Blume–Capel model on the cubic lattice of linked octahedra, with J₁, J₂, J₃, h and D

The infinite cubic lattice of linked octahedra consists of the integer points (x, y, z) with exactly two coordinates divisible by 3, with metric R² = x² + y² + z². Each site has a spin S = 0 or ±1, and H = Σ J SᵢSⱼ + Σ D Sᵢ² − Σ h Sᵢ, counting each pair once, with couplings labelled by symmetry class.

class | R² | example | pairs per site
1 | 1 | (1,0,0) to (2,0,0) | 1/2
2 | 2 | (1,0,0) to (0,1,0) | 2
3 | 4 | (−1,0,0) to (1,0,0) | 1/2

Bound the ground-state energy per site, E₀, for (J₁, J₂, J₃, h, D) = (5, 1, −2, 7, −1), (4, 1, −1, 3, 2) and (4, −2, 1, 1, 1).

With spatial averages M = ⟨S⟩, Q = ⟨S²⟩ and C = ⟨SᵢSⱼ⟩, the energy per site is E = (1/2)J₁C₁ + 2J₂C₂ + (1/2)J₃C₃ − hM + DQ. An inequality that holds in every state of a small cluster can be averaged over all the cluster's symmetry images. That makes it a linear constraint on these moments in any configuration, periodic or not. Below, a, b, c, … are the values on a cluster's sites, in order, and brackets give the classes of their pairs. Each step adds a constraint that the last optimum violates, and minimizes E again. The steps were picked from a wider search, with the final certificate known.

For (5, 1, −2, 7, −1), E = −7M − Q + (5/2)C₁ + 2C₂ − C₃. Term by term, E ≥ −27/2 at the moments (M, Q, C₁, C₂, C₃) = (1, 1, −1, −1, 1).
On the pair a (1,0,0), b (2,0,0) [in class 1], the integer N = a+b has ⟨N⟩ = 2M and ⟨N²⟩ = 2Q + 2C₁, so (N−1)(N−2) ≥ 0 gives L₁ = 1 − 3M + Q + C₁ ≥ 0. It was −2 at the last optimum; now linear programming gives E ≥ −53/6 at (1/3, 1, −1, −1, 1).
On (1,0,0), (0,1,0) [in class 2], (a+b)(a+b−1) ≥ 0 gives L₂ = −M + Q + C₂ ≥ 0. It was −1/3; now E ≥ −49/6 at (1/3, 1, −1, −2/3, 1).
On the sites of L₁, (a+b)(a+b−1) ≥ 0 gives L₃ = −M + Q + C₁ ≥ 0. It was −1/3; now E ≥ −31/4 at (1/2, 1, −1/2, −1/2, 1).
On the sites of L₁, −a − b + ab ≥ −1 in all 3² states, so L₄ = 1 − 2M + C₁ ≥ 0. It was −1/2; now E ≥ −13/2 at (1, 1, 1, 0, 1).
On the sites of L₂, −a − b + ab ≥ −1 in all 3² states, so L₅ = 1 − 2M + C₂ ≥ 0. It was −1, but (0, 1, −1, −1, 1) still reaches −13/2.
On the equilateral triangle a (1,0,0), b (0,1,0), c (0,0,1) [all pairs in class 2], (a+b+c)(a+b+c−1) ≥ 0 gives L₆ = −M + Q + 2C₂ ≥ 0. It was −1; now E ≥ −35/6 at (1/3, 1, −1/3, −1/3, 1).
The certificate is E + 35/6 = (5/2)L₄ + (2/3)L₅ + (2/3)L₆ + (5/3)(1 − Q) + (1 − C₃), in which no term is negative. From above, a search of periodic cells suggests S = −1 at (0,−1,0), (2,0,0), (0,1,0), (1,0,3); otherwise S = +1, with periods (3,3,0), (3,0,3), (0,3,3) (12-site cell). Per cell SᵢSⱼ sums to −2 over 6, −8 over 24 and 6 over 6 pairs, which matches the optimum, so E₀ = −35/6.
Relative to the ordering energy (a uniformly random configuration’s energy minus this one’s), −2/3 + 35/6 = 31/6, the gap went 148%, 58%, 45%, 37%, 13%, 13%, 0, and dropping one constraint reopens it to 18% (L₄), 13% (L₅) or 13% (L₆). For general couplings the multipliers are J₁/2 on L₄, (2h − 2J₁ − 2J₂)/3 on L₅, (J₁ + 4J₂ − h)/3 on L₆, (J₁ + 4J₂ − h − 3D)/3 on (1 − Q) and −J₃/2 on (1 − C₃). Varying J₂ alone, the proof holds for 1/2 ≤ J₂ ≤ 2. Below 1/2 the structure is beaten by S = +1 everywhere, with moments (1, 1, 1, 1, 1).

For (4, 1, −1, 3, 2), E = −3M + 2Q + 2C₁ + 2C₂ − (1/2)C₃. With L₁ to L₆, E ≥ −3/2 at (0, 1, −1, −1/2, 1).
On the sites of L₆, ab + ac + bc ≥ −1 in all 3³ states, so L₇ = 1 + 3C₂ ≥ 0. It was −1/2; now E ≥ −4/3 at (1/6, 5/6, −2/3, −1/3, 1).
On (−1,0,0), (1,0,0) [in class 3], (b−a)(b−a−1) ≥ 0 gives L₈ = Q − C₃ ≥ 0. It was −1/6; now E ≥ −5/4 at (1/6, 5/6, −2/3, −1/3, 5/6).
The certificate is E + 5/4 = (5/4)L₃ + (3/4)L₄ + (1/4)L₆ + (1/2)L₇ + (1/2)L₈. Take S = 0 at (2,0,0), (1,0,3); S = −1 at (0,0,−1), (0,2,0), (0,0,1), (0,1,3); otherwise S = +1, with periods (3,3,0), (3,0,3), (0,3,3) (12-site cell). Per cell SᵢSⱼ sums to −4 over 6, −8 over 24 and 5 over 6 pairs, which matches the optimum, so E₀ = −5/4.
Relative to the ordering energy, 4/3 + 5/4 = 31/12, the gap went 9.7%, 3.2%, 0, and dropping one constraint reopens it to 29% (L₃), 9.7% (L₄), 3.2% (L₆), 9.7% (L₇) or 3.2% (L₈). The simpler choice of S = +1 where x + y − z ≡ 2 mod 3; otherwise S = 0 (6-site cell) has moments (1/2, 1/2, 0, 1/4, 0), so the certificate's nonzero terms are L₆ = 1/2, L₇ = 7/4 and L₈ = 1/2, and it lies (1/4)·(1/2) + (1/2)·(7/4) + (1/2)·(1/2) = 5/4 above the lower bound.

For (4, −2, 1, 1, 1), E = −M + Q + 2C₁ − 4C₂ + (1/2)C₃. With L₁ to L₈, E ≥ −11/2 at (0, 1, −1, 1, −1).
On (−1,0,0), (1,0,0), (0,1,0) [ac, bc in class 2; ab in 3], (2c−a−b)(2c−a−b−1) ≥ 0 gives L₉ = 3Q − 4C₂ + C₃ ≥ 0. It was −2; now E ≥ −9/2 at (0, 1, −1, 1, 1).
The certificate is E + 9/2 = L₃ + (1/2)L₉ + (3/2)(1 − Q) + (1 + C₁) + 2(1 − C₂). Take S = −1 where x + y + z ≡ 0 mod 2; otherwise S = +1 (12-site cell). Per cell SᵢSⱼ sums to −6 over 6, 24 over 24 and 6 over 6 pairs, which matches the optimum, so E₀ = −9/2.
Relative to the ordering energy, 2/3 + 9/2 = 31/6, the gap went 19%, 0, and dropping one constraint reopens it to 19% (L₉). Dropping just L₃ costs nothing. As M = −L₃ − (1 − Q) + (1 + C₁), any configuration within ε of E₀ has −ε ≤ M ≤ ε.

The searches whose results were kept took 0.03 s, with candidate clusters and inequalities already listed.